Quantum bond vibrations in a C₂₃H₁₇⁺ skeleton with one six-membered ring, one seven-membered ring and two eight-membered rings

In a Su–Schrieffer–Heeger model without Coulomb terms, 22 π electrons in all, each of spin ½, move on 23 carbon atoms, bonded along 1–2–3–4–5–6–7–8–9–10–11–12–13–14–15–16–17–1, 4–14, 7–13, 10–23–22–21–20–19–18–11. The one-electron matrix h has −t on each of the 26 bonds, and each t is the coordinate of its own untruncated oscillator, with the potential (t − 1)²/κ and the quantum ω. In units of an unstrained bond's hopping, κ = 0.6 and ω = 0.1. Enclose the ground energy E, counted from the free oscillators' zero-point energy.

Bounds are rounded outwards (lower ones down, upper ones up), and both terms of a bond's energy are rounded so as to lower it. The tables' gaps come from the printed numbers.

At t = 1, det(x + h) = x(x² − 2)(x²⁰ − 24x¹⁸ + 242x¹⁶ − 1338x¹⁴ − 2x¹³ + 4435x¹² + 26x¹¹ − 9032x¹⁰ − 130x⁹ + 11094x⁸ + 312x⁷ − 7686x⁶ − 358x⁵ + 2576x⁴ + 156x³ − 280x² + 5). The occupied Hückel levels are −2.451, −2.173, −1.863, −1.649, −1.605, −1.497, −1.414, −1.117, −0.955, −0.316, −0.160, which before rounding give −30.405. A Lewis structure that doubles 1–17, 3–4, 5–6, 7–8, 9–10, 11–12, 13–14, 15–16, 18–19, 20–21, 22–23, at t = 1.6, gives E ≤ −11·2.6 = −28.6.

At any geometry the electrons' energy is at least −tr|X| − μ, with X = h − μ, and tr|X| ≤ tr(A + XA⁻¹X)/2 for every matrix A > 0. That is quadratic in the t's, so H lies above a set of softened harmonic oscillators. For μ = 0 and a diagonal A, each atom adds −A/2. A bond gains −ct², with c the mean of 1/A on its two atoms, and its ground energy is −c/(1 − κc) + (ω/2)(√(1 − κc) − 1).
A = 2.1, as in McClelland's bound, gives E ≥ −23·1.05 − 26(0.6667 + 0.0078) = −41.687. Better, take A = 2 on the 17 atoms with two bonds and 2.4 on the six atoms with three bonds:
twelve bonds of type 2–2: c = 1/2, 1 − κc = 7/10, energy −0.7143 − 0.0082
ten bonds of type 2–3: c = 11/24, 1 − κc = 29/40, energy −0.6322 − 0.0075
four bonds of type 3–3: c = 5/12, 1 − κc = 3/4, energy −0.5556 − 0.0067
So E ≥ −(17·2 + 6·2.4)/2 − 12·0.7225 − 10·0.6397 − 4·0.5623 = −41.5162.

From above, relaxing the bonds to t = 1 + κp, with p the bond order, moves the levels to −3.26, −2.90, −2.53, −2.25, −2.19, −2.03, −1.90, −1.53, −1.34, −0.56, −0.40, at an elastic cost of 5.768. From the unrounded levels, that determinant gives E ≤ −36.028, and mixing in states with one phonon and one electron–hole pair gives E ≤ −36.111 (50 ms). The unrounded levels' HOMO–LUMO gap goes from 0.160 to 0.460. The tables give upper minus lower bound relative to the upper bound's gain over Hückel, here 5.706. The choice A = |X|, with μ at the Fermi level, makes the inequality exact at one geometry. At the relaxed one its diagonal is 1.75, 1.77, 1.72, 2.05, 1.80, 1.77, 2.09, 1.71, 1.78, 2.00, 2.06, 1.68, 2.07, 2.01, 1.72, 1.76, 1.75, 1.71, 1.78, 1.74, 1.76, 1.75, 1.73. The first two rows are worked above, and the last bound is a separate certificate with a full matrix A.
A | E ≥ | gap
a number | −41.687 | 98%
by number of bonds | −41.5162 | 95%
|X| with every t ≈ 1.35 | no bound: the oscillators are unstable | undefined
|X| at the relaxed geometry | no bound: the oscillators are unstable | undefined
optimized (60 ms) | −36.498 | 6.8%

The optimized A leaves frequencies of 0.35 to 0.86 times ω. Against the determinant it loses 0.470, 8.0% of that in the potential's minimum and 92.0% in zero-point energy, while the phonon admixture gains 0.083. Uncertified:
bonds | Hückel p | relaxed t | mean t in the lower bound
1–2 | 0.52 | 1.22 | 1.27
1–17 | 0.72 | 1.51 | 1.46
2–3 | 0.74 | 1.52 | 1.47
3–4 | 0.46 | 1.20 | 1.24
4–5 | 0.60 | 1.36 | 1.35
4–14 | 0.50 | 1.36 | 1.32
5–6, 11–12 | 0.68 | 1.42 | 1.41
6–7 | 0.58 | 1.35 | 1.34
7–8 | 0.55 | 1.32 | 1.31
7–13 | 0.45 | 1.29 | 1.28
8–9 | 0.68 | 1.42 | 1.42
9–10 | 0.59 | 1.35 | 1.34
10–11 | 0.40 | 1.29 | 1.26
10–23 | 0.54 | 1.27 | 1.29
11–18 | 0.49 | 1.21 | 1.25
12–13 | 0.53 | 1.31 | 1.31
13–14 | 0.59 | 1.35 | 1.33
14–15 | 0.45 | 1.20 | 1.25
15–16 | 0.75 | 1.52 | 1.47
16–17 | 0.51 | 1.22 | 1.27
18–19 | 0.71 | 1.51 | 1.47
19–20 | 0.56 | 1.25 | 1.28
20–21 | 0.68 | 1.49 | 1.45
21–22 | 0.58 | 1.26 | 1.30
22–23 | 0.68 | 1.48 | 1.44

one change | range of relaxed t | E ≥, relaxed A | E ≥, optimized A | E ≤ | gap
ω = 0.03 | as above | unstable | −36.180 | −36.055 | 2.2%
ω = 0.3 | as above | unstable | −37.282 | −36.246 | 18%
ω = 0.5 | as above | unstable | −37.973 | −36.356 | 27%
ω = 1 | as above | unstable | −39.497 | −36.569 | 48%
κ = 0.1 | 1.04 to 1.08 | −31.449 | −31.439 | −31.342 | 10%
κ = 0.2 | 1.08 to 1.16 | −32.485 | −32.458 | −32.283 | 9.3%
κ = 0.3 | 1.11 to 1.25 | −33.511 | −33.471 | −33.230 | 8.5%
κ = 1.2 | 1.34 to 2.09 | unstable | −42.592 | −42.013 | 5.0%
κ = 1.5 | 1.40 to 2.39 | unstable | −45.684 | −45.015 | 4.6%